Raising a lower bound with cutting planes, one fixed square at a time: 4 electrons in 4 orbitals of 1,2,4,5-tetrazine with its C4–H8 bond stretched to 1.20 Å

1,2,4,5-tetrazine (C₂H₂N₄, SMILES c1nncnn1, with its heavy atoms numbered from the left), with its C4–H8 bond stretched from 1.08 to 1.20 Å. Bond lengths in Å: N2–N3 1.30; N3–C4, C4–N5 1.32. We keep 4 electrons in 4 localized RHF/6-31G orbitals, and freeze the other 38. Filled in the mean field: 1 = σ(C4–H8), 2 = π(N2–N3–C4). Empty: 3 = π*(N3–C4–N5), 4 = σ*(C4–H8).

Let a_p and b_p remove an up and a down electron from orbital p, and E_pq = a_p†a_q + b_p†b_q. Then H = Σ h_pq E_pq + ½ Σ (pq|rs) (E_pq E_rs − δ_qr E_ps) is defined by these rounded integrals, with h_pq = h_qp and (pq|rs) = (qp|rs) = (rs|pq). Any others are set to zero. That can drop small repulsion integrals, apart from their mean field, which we add to h. With that and the rounding, this H is only a model of the active space. Energies are in millihartree.
h11 = −1963, h22 = −1574, h33 = −1261, h44 = −1181, h13 = 1, h14 = −128, h23 = 76, h34 = 10
(11|11) = 666, (11|22) = 289, (11|33) = 404, (11|44) = 623, (22|22) = 442, (22|33) = 372, (22|44) = 281, (33|33) = 464, (33|44) = 389, (44|44) = 635
(12|12) = 8, (13|13) = 30, (14|14) = 161, (23|23) = 73, (24|24) = 5, (34|34) = 20
(11|12) = 5, (11|13) = 2, (11|14) = 23, (11|23) = −72, (11|24) = −5, (11|34) = −4, (22|12) = −3, (22|13) = −3, (22|14) = 55, (22|23) = 54, (22|24) = 6, (33|13) = −2, (33|14) = 97, (33|23) = −30, (33|24) = 3, (33|34) = −2, (44|12) = 6, (44|14) = −14, (44|23) = −67, (44|24) = −5, (44|34) = −5
(12|13) = −15, (12|14) = −4, (12|23) = −2, (12|24) = 5, (12|34) = −11, (13|24) = −10, (13|34) = 22, (14|23) = −27, (14|24) = 4, (23|24) = 2, (23|34) = 2, (24|34) = −9

E₀ is the lowest energy of this finite-basis H for 4 electrons with total spin 0. ⟨H⟩ is linear in the moments γ_pq = ⟨E_pq⟩ and Γ(pq|rs) = ⟨E_pq E_rs⟩ − δ_qr γ_ps, the spin-free one- and two-electron reduced density matrices (RDMs). As H is real, we can take the state to be real, with γ_pq = γ_qp and Γ(pq|rs) = Γ(rs|pq) = Γ(qp|sr). Minimizing ⟨H⟩ over all values of the moments that meet a chosen set of necessary conditions is a semidefinite program, and gives a lower bound (the variational 2-RDM method, or bootstrap).

Our operators are the excitations E_pq, the triplet excitations M_pq = √6 b_p†a_q, the singlet pairs S_pq = b_q a_p + b_p a_q, the triplet pairs T_pq = √6 a_q a_p, the hole pairs S† and T†, and c_p = √2 a_p and c†. The square roots only clear fractions. Averaging a state over all directions of its spin leaves γ and Γ unchanged, so we always do so, for trial states too. Then γ and Γ determine the averages of our operators' products. Normal ordering gives
⟨E_pq†E_rs⟩ = δ_pr γ_qs + Γ(qp|rs)
⟨M_pq†M_rs⟩ = 3δ_pr γ_qs − Γ(qp|rs) − 2Γ(qs|rp)
⟨S_pq†S_rs⟩ = Γ(pr|qs) + Γ(ps|qr)

The N-representability conditions that we impose are:
- Sum rules, two for the number of electrons and one for the total spin: Σ γ_pp = 4, Σ_r Γ(pq|rr) = 3γ_pq and Σ_r Γ(pr|rq) = 0.
- Box bounds: 0 ≤ γ_pp ≤ 2, 0 ≤ Γ(pp|qq) ≤ 4, and any other γ is within ±1 and Γ within ±2.
- ⟨A†A⟩ ≥ 0 for each single operator A above.
- The square O†O has ⟨O†O⟩ ≥ 0 for every real combination O of the operators in a chosen basis, so that their moment matrix ⟨A†B⟩ is positive semidefinite. It has a block for each type of operator, and the constant 1 counts as type E. Complete blocks give the P (S, T), Q (S†, T†) and G (E, M) conditions.

This H is small enough to diagonalize, so we do that first. To make a trial state, we take the main kets of the exact lowest state, and optimize and round their amplitudes. This trial state, which we don't normalize, gives an upper bound. In its kets, pq creates the singlet pair a_p†b_q† + a_q†b_p†, and pp creates a_p†b_p†.
ψ = 500|11 22⟩ − 52|22 44⟩ − 35|11 33⟩ − 10|22 33⟩ − 7|11 23⟩ − 6|12 34⟩ + 4|14 23⟩ + 4|33 44⟩
Its energy is U ≈ −4850.091, and its correlation energy, counted from its first ket, is 24. The orbitals hold 1.98, 1.99, 0.01 and 0.02 electrons. By the gap we mean U minus the lower bound, and by a gain or loss a rise or fall of the lower bound. We also solve with complete blocks beforehand, and use that bound and E₀ to judge our progress and decide when to stop.

We start with these operators in the basis:
Complete blocks: S†, T†
The bound is then −4943.4.

Instead of enlarging the basis, we now add cutting planes: single conditions ⟨O†O⟩ ≥ 0, in which O has up to 3 terms with fixed coefficients. The most violated cut on a few operators is the lowest eigenvector of their moment matrix at the minimizer. We also try 1 − θ times that matrix plus θ times the trial state's, which favours an O that nearly annihilates ψ. The eigenvectors are scaled and rounded to integers.

If the square averages to −v at the minimizer and to s in ψ, then moving the minimizer a fraction v/(v + s) of the way to ψ satisfies the cut. So its gain has the ceiling gap × v/(v + s). At each step we search all the operators, in the basis or not, for small sets that give a violated cut, and shortlist up to ten by cheap estimates that use ψ. We make their cuts for θ = 0, 0.5, 0.8 and 0.95, and discard any that the minimizer satisfies. We try the rest by solving again, and keep the best. Those that we show or work through are picked afterwards: the winner, and a random sample that favours cuts from the same set. Choices are made before rounding, and ties or very near ties are broken arbitrarily. Gains, losses and computed bounds follow from the rounded gaps, so a very small gain or loss shows as zero. Moments, matrix entries, weights and other diagnostics are each rounded from unrounded values, so they can disagree in the last digits, or show as zero when small. Numbers are computed in floating point unless they are called proved. Proved bounds are rounded outwards, and the windows between them come from the printed numbers, as do percentages. By the minimizer we mean the optimal moments, taken near their analytic centre if they aren't unique.

The dual solution is a certificate: it writes ⟨H⟩ as the bound plus nonnegative terms, such as weighted squares. A term's slack is its value in ψ, so the slacks add up to the gap and show where the bound, or ψ, falls short. In a tight certificate, an operator's square can therefore have a large weight only if the operator nearly annihilates ψ. A certificate's split into squares isn't unique, so squares that we quote in different places can come from different splits.

Step 1. The gap is 93.3. We try 6 cuts, and show 5.
Terms with most slack, taking at most one from each block: the square of S11† − 0.8 S14† + 0.7 S44† + 0.48 S33† + … with weight 19 has 42.
The minimizer has Γ(34|34) = −1.91 (0.00 in ψ; coefficient 20 in ⟨H⟩, counting every term with this moment). For A = M34 and B = M43,
⟨A†A⟩ = 3γ44 − 2Γ(33|44) − Γ(34|43) = 0
⟨A†B⟩ = −3Γ(34|34) = 5.74, ⟨B†B⟩ = 3γ33 − 2Γ(33|44) − Γ(34|43) = 0.17
In ψ, these entries are 0.06; −0.01, 0.03.
θ | O | ⟨O†O⟩ | in ψ | ceiling | gain
0 | A − B | −11 | 0.1 | 92 | 35.1
0 | E34 + E43 | −3.8 | 0.04 | 92 | 34.0
0.8 | M14 − M33 | −1.1 | 0.07 | 88 | 26.6
0.8 | S13 + S34 | −0.73 | 0.010 | 92 | 29.3
0 | S33 + S44 | −7.6 | 0.08 | 92 | 35.2
We keep the square of S33 + S44. Since S44 takes an electron from the nearly empty σ*(C4–H8), it nearly annihilates ψ, and its square averages to only 0.043 there.

Step 2. The gap is 58.1. We try 9 cuts, and show 4.
The minimizer has Γ(14|33) = −0.21 (0.00 in ψ; coefficient 194 in ⟨H⟩) and Γ(13|34) = −0.18 (0.00 in ψ; coefficient 44 in ⟨H⟩). For A = S13 and B = S34,
⟨A†A⟩ = Γ(11|33) + Γ(13|31) = 0.08
⟨A†B⟩ = Γ(13|34) + Γ(14|33) = −0.39, ⟨B†B⟩ = Γ(33|44) + Γ(34|43) = 0.08
In ψ, these entries are 0.01; 0.00, 0.00.
θ | O | ⟨O†O⟩ | in ψ | ceiling | gain
0 | A + B | −0.62 | 0.010 | 57 | 24.9
0 | E14 + E33 | −0.31 | 0.044 | 51 | 13.2
0.8 | M14 − M33 | −0.81 | 0.068 | 54 | 20.0
0.95 | M43 + M44 | −5.3 | 0.04 | 58 | 2.1
We keep the square of S13 + S34. Since S34 takes an electron from the nearly empty π*(N3–C4–N5), it nearly annihilates ψ, and its square averages to only 0.0021 there.

Step 3. The gap is 33.2. We try 11 cuts, and show 4.
The minimizer has Γ(33|34) = −0.97 (0.00 in ψ; coefficient −4 in ⟨H⟩). For A = M33 and B = M34,
⟨A†A⟩ = 3γ33 − 3Γ(33|33) = 0.05
⟨A†B⟩ = 3γ34 − 3Γ(33|34) = 2.95, ⟨B†B⟩ = 3γ44 − 2Γ(33|44) − Γ(34|43) = 0
In ψ, these entries are 0.005; 0, 0.06.
θ | O | ⟨O†O⟩ | in ψ | ceiling | gain
0 | A − B | −5.9 | 0.07 | 33 | 3.1
0.8 | E33 + E43 − E44 | −3.9 | 0.08 | 33 | 3.1
0.5 | 2 M33 − M34 − M43 | −23 | 0.1 | 33 | 3.0
0 | 2 M34 − M33 + M44 | −23 | 0.3 | 33 | 3.0
We keep the square of M33 − M34.

Step 4. The gap is 30.1. We try 17 cuts, and show 5.
Terms with most slack: the square of S24† + 0.9 S12† − 0.35 S23† − 0.32 S13† + … with weight 59 has 8; the square of T12† + 0.14 T24† + 0.13 T34† + 0.07 T23† + … with weight 68 has 6.
The minimizer has Γ(23|44) = 0.13 (0.00 in ψ; coefficient −134 in ⟨H⟩) and Γ(13|43) = −0.10 (0.00 in ψ; coefficient 44 in ⟨H⟩). For A = M24, B = M34 and C = M13,
⟨A†A⟩ = 3γ44 − 2Γ(22|44) − Γ(24|42) = 0.00
⟨A†B⟩ = −2Γ(23|44) − Γ(24|43) = −0.403, ⟨B†B⟩ = 3γ44 − 2Γ(33|44) − Γ(34|43) = 0
⟨A†C⟩ = −2Γ(12|43) − Γ(13|42) = −0.009, ⟨B†C⟩ = −3Γ(13|43) = 0.30, ⟨C†C⟩ = 3γ33 − 2Γ(11|33) − Γ(13|31) = 0.11
In ψ, these entries are 0.003; 0, 0.064; −0.002, 0, 0.005.
θ | O | ⟨O†O⟩ | in ψ | ceiling | gain
0 | 2A + 2B − C | −4.3 | 0.28 | 28.3 | 6.7
0.8 | C − A − B | −1.3 | 0.08 | 28.4 | 5.8
0.95 | 3A − C + B | −2.9 | 0.11 | 29.0 | 4.5
0.8 | M24 + M34 | −0.81 | 0.067 | 27.8 | 5.0
0 | S24 − S34 | −0.43 | 0.023 | 28.6 | 4.7
We keep the square of 2 M24 + 2 M34 − M13.

Step 5. The gap is 23.42. We try 23 cuts, and show 7.
The minimizer has Γ(14|23) = 0.49 (0.06 in ψ; coefficient −54 in ⟨H⟩). For A = E23, B = E14 and C = E41,
⟨A†A⟩ = γ33 + Γ(23|32) = 0.038
⟨A†B⟩ = Γ(14|32) = 0.011, ⟨B†B⟩ = γ44 + Γ(14|41) = 0.0412
⟨A†C⟩ = Γ(14|23) = 0.49, ⟨B†C⟩ = Γ(14|14) = −0.3012, ⟨C†C⟩ = γ11 + Γ(14|41) = 1.95
In ψ, these entries are 0.012; −0.0096, 0.0229; 0.0555, −0.2055, 1.98.
θ | O | ⟨O†O⟩ | in ψ | ceiling | gain
0 | 3A − 2B − C | −1.8 | 1.1 | 14.5 | 5.17
0.5 | 4A − 3B − C | −3.1 | 0.93 | 18.0 | 6.00
0.8 | 5B − 4A + C | −3.8 | 0.63 | 20.1 | 5.64
0.95 | 9B + C | −0.13 | 0.14 | 11.3 | 0.05
0.95 | 16 E14 − E32 | −3.2 | 6.1 | 8.1 | 0.65
0 | 4 E23 − E41 | −1.4 | 1.7 | 10.6 | 1.91
0.5 | 7 S44 + S11 | −1.7 | 0.29 | 20.0 | 1.08
We keep the square of 4 E23 − 3 E14 − E41.

Step 6. The gap is 17.42. We try 18 cuts, and show 7.
Slack in each block or other part of the certificate, leaving out any that rounds to zero: single operators 4.3, cuts 4.4, S† 7.2, T† 1.5.
Terms with most slack: the square of S11† + 0.48 S22† − 0.45 S23† + 0.38 S12† + … with weight 96 has 3.5; the square of M34 with weight 55 has 3.5.
The minimizer has Γ(14|14) = −0.28 (−0.21 in ψ; coefficient 161 in ⟨H⟩). For A = S44 and B = S11,
⟨A†A⟩ = 2Γ(44|44) = 0.036
⟨A†B⟩ = 2Γ(14|14) = −0.556, ⟨B†B⟩ = 2Γ(11|11) = 3.92
In ψ, these entries are 0.0428; −0.411, 3.95.
θ | O | ⟨O†O⟩ | in ψ | ceiling | gain
0 | 7A + B | −2.1 | 0.29 | 15.3 | 2.32
0.5 | 8A + B | −2.7 | 0.11 | 16.7 | 2.63
0.8 | 9A + B | −3.2 | 0.02 | 17.3 | 2.62
0 | 3 M43 − 2 M13 | −0.67 | 0.30 | 12.0 | 1.07
0 | M14 − M43 | −0.53 | 0.10 | 14.7 | 0.05
0.5 | 3 S13 + 2 S34 | −0.079 | 0.088 | 8.2 | 0.73
0.8 | 3 S14 − S44 | −0.30 | 0.057 | 14.6 | 2.64
We keep the square of 3 S14 − S44.

Step 7. The gap is 14.78. We try 22 cuts, and show 8.
The minimizer has Γ(14|23) = 0.29 (0.06 in ψ; coefficient −54 in ⟨H⟩). For A = E14, B = E32 and C = E41,
⟨A†A⟩ = γ44 + Γ(14|41) = 0.0352
⟨A†B⟩ = Γ(14|23) = 0.2877, ⟨B†B⟩ = γ22 + Γ(23|32) = 1.97
⟨A†C⟩ = Γ(14|14) = −0.2487, ⟨B†C⟩ = Γ(14|32) = −0.04, ⟨C†C⟩ = γ11 + Γ(14|41) = 1.97
In ψ, these entries are 0.02292; 0.0555, 1.99; −0.2055, −0.01, 1.977.
θ | O | ⟨O†O⟩ | in ψ | ceiling | gain
0 | 7A − B + C | −1.8 | 1.5 | 8.1 | 1.90
0.5 | 10A − B + C | −3.2 | 1.1 | 11.0 | 2.54
0.8 | 18A + 2C − B | −6.8 | 0.57 | 13.6 | 2.74
0.95 | 28A + 3C − B | −10 | 0.2 | 14.5 | 1.87
0.8 | 2 M13 − M43 | −0.034 | 0.047 | 6.2 | 0.06
0.95 | 3 M24 + M43 | −0.41 | 0.057 | 13.0 | 0.07
0 | 7 S44 + S11 | −1.5 | 0.29 | 12.4 | 0.91
0.5 | 9 S33 + S22 | −2.9 | 0.67 | 12.0 | 1.11
We keep the square of 18 E14 + 2 E41 − E32. To see why E14 and E41 go together, note that E14|22 44⟩ = E41|11 22⟩. These kets have amplitudes −52 and 500 in ψ, so they cancel in E14 + 0.1 E41. Its square averages to 0.0016 in ψ, against 0.023 for E14 alone.

Step 8. The gap is 12.04. We try 17 cuts, and show 8.
Slack by part: single operators 1.8, cuts 4.2, S† 5.5, T† 0.5.
The minimizer has Γ(24|34) = 0.07 (0.00 in ψ; coefficient −18 in ⟨H⟩) and Γ(24|44) = 0.05 (0.00 in ψ; coefficient −10 in ⟨H⟩). For A = S23, B = S44 and C = S24,
⟨A†A⟩ = Γ(22|33) + Γ(23|32) = 0.014
⟨A†B⟩ = 2Γ(24|34) = 0.136, ⟨B†B⟩ = 2Γ(44|44) = 0.016
⟨A†C⟩ = Γ(22|34) + Γ(23|42) = −0.002, ⟨B†C⟩ = 2Γ(24|44) = 0.096, ⟨C†C⟩ = Γ(22|44) + Γ(24|42) = 0.007
In ψ, these entries are 0.0031; 0, 0.0428; 0, 0, 0.021.
θ | O | ⟨O†O⟩ | in ψ | ceiling | gain
0 | 2A − 2B + C | −1.4 | 0.20 | 10.5 | 0.82
0.5 | A + C − B | −0.43 | 0.067 | 10.4 | 1.04
0.8 | 2A + C − B | −0.67 | 0.076 | 10.8 | 0.84
0.95 | 4A − B | −0.85 | 0.092 | 10.9 | 0.37
0.5 | M13 + M33 | −0.37 | 0.010 | 11.7 | 0.24
0.8 | 9 S44 + S11 | −3.4 | 0.02 | 12.0 | 1.46
0 | 2 S13 + S34 | −0.050 | 0.039 | 6.8 | 0.69
0.8 | 11 S33 + S22 | −3.8 | 0.40 | 10.9 | 1.28
We keep the square of 9 S44 + S11. Note that S44|22 44⟩ = S11|11 22⟩. These kets have amplitudes −52 and 500 in ψ, so they cancel in S44 + 0.1 S11. Its square averages to 0.00008 in ψ, against 0.043 for S44 alone.

Step 9. The gap is 10.58. We try 13 cuts, and show 5.
Terms with most slack: the square of S22† + 0.7 S11† − 0.26 S23† + 0.16 S33† + … with weight 88 has 2.3; the square of E23 − 0.75 E14 − 0.25 E41 with weight 21 has 1.2; the square of M24 + M34 − 0.5 M13 with weight 13 has 0.9.
The minimizer has Γ(24|34) = 0.07 (0.00 in ψ; coefficient −18 in ⟨H⟩). For A = M24 and B = M43,
⟨A†A⟩ = 3γ44 − 2Γ(22|44) − Γ(24|42) = 0.062
⟨A†B⟩ = −3Γ(24|34) = −0.206, ⟨B†B⟩ = 3γ33 − 2Γ(33|44) − Γ(34|43) = 0.02
In ψ, these entries are 0.0027; 0, 0.033.
θ | O | ⟨O†O⟩ | in ψ | ceiling | gain
0 | A + B | −0.33 | 0.036 | 9.5 | 0.42
0.95 | 3A + B | −0.66 | 0.057 | 9.7 | 0.20
0.5 | 8 E23 − 4 E14 + E32 | −1.4 | 1.1 | 5.9 | 0.88
0.5 | M34 − M43 | −0.10 | 0.12 | 4.8 | 0.25
0 | S23 − S44 | −0.21 | 0.046 | 8.7 | 0.39
We keep the square of 8 E23 − 4 E14 + E32. Note that E23|11 33⟩ = E32|11 22⟩. These kets have amplitudes −35 and 500 in ψ, so they cancel in E23 + 0.07 E32. Its square averages to 0.0023 in ψ, against 0.012 for E23 alone.

Step 10. The gap is 9.70. We try 15 cuts, and show 6.
The minimizer has Γ(24|34) = 0.08 (0.00 in ψ; coefficient −18 in ⟨H⟩). For A = S23 and B = S44,
⟨A†A⟩ = Γ(22|33) + Γ(23|32) = 0.010
⟨A†B⟩ = 2Γ(24|34) = 0.157, ⟨B†B⟩ = 2Γ(44|44) = 0.06
In ψ, these entries are 0.003; 0, 0.043.
θ | O | ⟨O†O⟩ | in ψ | ceiling | gain
0 | A − B | −0.24 | 0.046 | 8.1 | 0.42
0.8 | 2A − B | −0.53 | 0.055 | 8.8 | 0.51
0.95 | 4A − B | −1.0 | 0.09 | 8.9 | 0.53
0.95 | 3 E24 − E43 | −0.36 | 0.014 | 9.3 | 0.38
0.5 | M13 − M34 − M44 | −0.46 | 0.073 | 8.4 | 0.34
0.8 | M14 − M43 | −0.59 | 0.10 | 8.3 | 0.04
We keep the square of 4 S23 − S44.

Step 11. The gap is 9.17. We try 12 cuts, and show 7.
The minimizer has Γ(13|43) = −0.04 (0.00 in ψ; coefficient 44 in ⟨H⟩). For A = S14 and B = S33,
⟨A†A⟩ = Γ(11|44) + Γ(14|41) = 0.004
⟨A†B⟩ = 2Γ(13|43) = −0.09, ⟨B†B⟩ = 2Γ(33|33) = 0.033
In ψ, these entries are 0.00154; 0, 0.021.
θ | O | ⟨O†O⟩ | in ψ | ceiling | gain
0 | A + B | −0.14 | 0.023 | 7.9 | 0.23
0.8 | 2A + B | −0.31 | 0.027 | 8.4 | 0.27
0.95 | 4A + B | −0.62 | 0.046 | 8.5 | 0.28
0 | 2 E24 + E33 − E44 | −0.21 | 0.064 | 7.0 | 0.20
0.5 | 2 M43 − M34 | −0.21 | 0.24 | 4.3 | 0.26
0.5 | 2 S13 + S34 | −0.023 | 0.039 | 3.4 | 0.25
0.5 | S23 + S34 | −0.10 | 0.005 | 8.7 | 0.19
We keep the square of 4 S14 + S33.

Steps 12 to 19, showing only what we keep:
step | gap | θ | O | ⟨O†O⟩ | in ψ | ceiling | gain
12 | 8.89 | 0 | S24 − S34 | −0.031 | 0.023 | 5.1 | 0.25
13 | 8.64 | 0 | 2 S13 + S34 | −0.028 | 0.039 | 3.6 | 0.27
14 | 8.37 | 0.5 | 10 S33 + S22 | −2.9 | 0.51 | 7.1 | 0.45
15 | 7.92 | 0.5 | 8 E23 + 6 E43 + E32 | −3.3 | 1.0 | 6.1 | 0.30
16 | 7.62 | 0 | M11 − M33 | −0.039 | 0.0061 | 6.6 | 0.28
17 | 7.34 | 0 | M34 − M43 | −0.076 | 0.12 | 2.85 | 0.19
18 | 7.15 | 0.5 | 33 S23 + S22 | −1.5 | 3.7 | 2.06 | 0.09
19 | 7.06 | 0 | M13 − M43 − M44 | −0.24 | 0.038 | 6.1 | 0.10

With 19 cuts, the bound is −4857.05 and the gap is 6.96. We stop here, because our limited search finds no candidate that gains much, though a wider one might. These are the cuts' weights in the final certificate, and what each is now worth:
step | gain when added | weight now | loss if removed now
1 | 35.2 | 0 | 0.00
2 | 24.9 | 0 | 0.00
3 | 3.1 | 0.16 | 0.01
4 | 6.7 | 0.19 | 0.00
5 | 6.00 | 0 | 0.00
6 | 2.64 | 7.0 | 0.24
7 | 2.74 | 0.87 | 4.96
8 | 1.46 | 0.57 | 0.96
9 | 0.88 | 0.47 | 0.58
10 | 0.53 | 1.1 | 0.71
11 | 0.28 | 2.5 | 0.57
12 | 0.25 | 17 | 0.51
13 | 0.27 | 21 | 0.35
14 | 0.45 | 0.61 | 0.69
15 | 0.30 | 0.17 | 0.41
16 | 0.28 | 12 | 0.30
17 | 0.19 | 2.7 | 0.20
18 | 0.09 | 0.065 | 0.07
19 | 0.10 | 0.71 | 0.10
Putting the cuts' terms into the basis instead (21 more operators), so that the solver can choose the coefficients, leaves a gap of 3.55.

For comparison, we can always take the most violated cut that we find, with θ = 0. To offset the factors √6, we divide the violations in blocks M, T and T† by 3 before comparing them. That gives these cuts and gaps: S33 + S44 → 58.1; S33 + S34 − S44 → 55.9; S14 − S44 → 32.7; S14 + S23 + S33 → 26.64; 6 E14 − 2 E32 + E41 → 21.60; S13 + S34 − S44 → 21.51; S23 + S34 − S44 → 21.20; S24 − S34 → 20.54; 4 E23 − 3 E14 − E41 → 16.93; 6 S44 + 4 S33 + S11 → 16.47. After as many cuts, the search above had 9.17.

Completing every block, which gives all of P, Q and G, would leave a gap of 1.098. Adding the T1 and T2 conditions as well, ⟨O†O + OO†⟩ ≥ 0 for every cubic O, would leave 0.142.

The sum-of-squares certificate for the conditions that we chose, rounded to rational numbers and verified in exact arithmetic, proves E₀ ≥ −4857.05.

With the trial state, we have proved −4857.05 ≤ E₀ ≤ −4850.09, a window of 6.96, or 29% of ψ's correlation energy. Our earlier diagonalization gave E₀ ≈ −4850.23, so the lower bound is off by 6.82 and the upper by 0.14.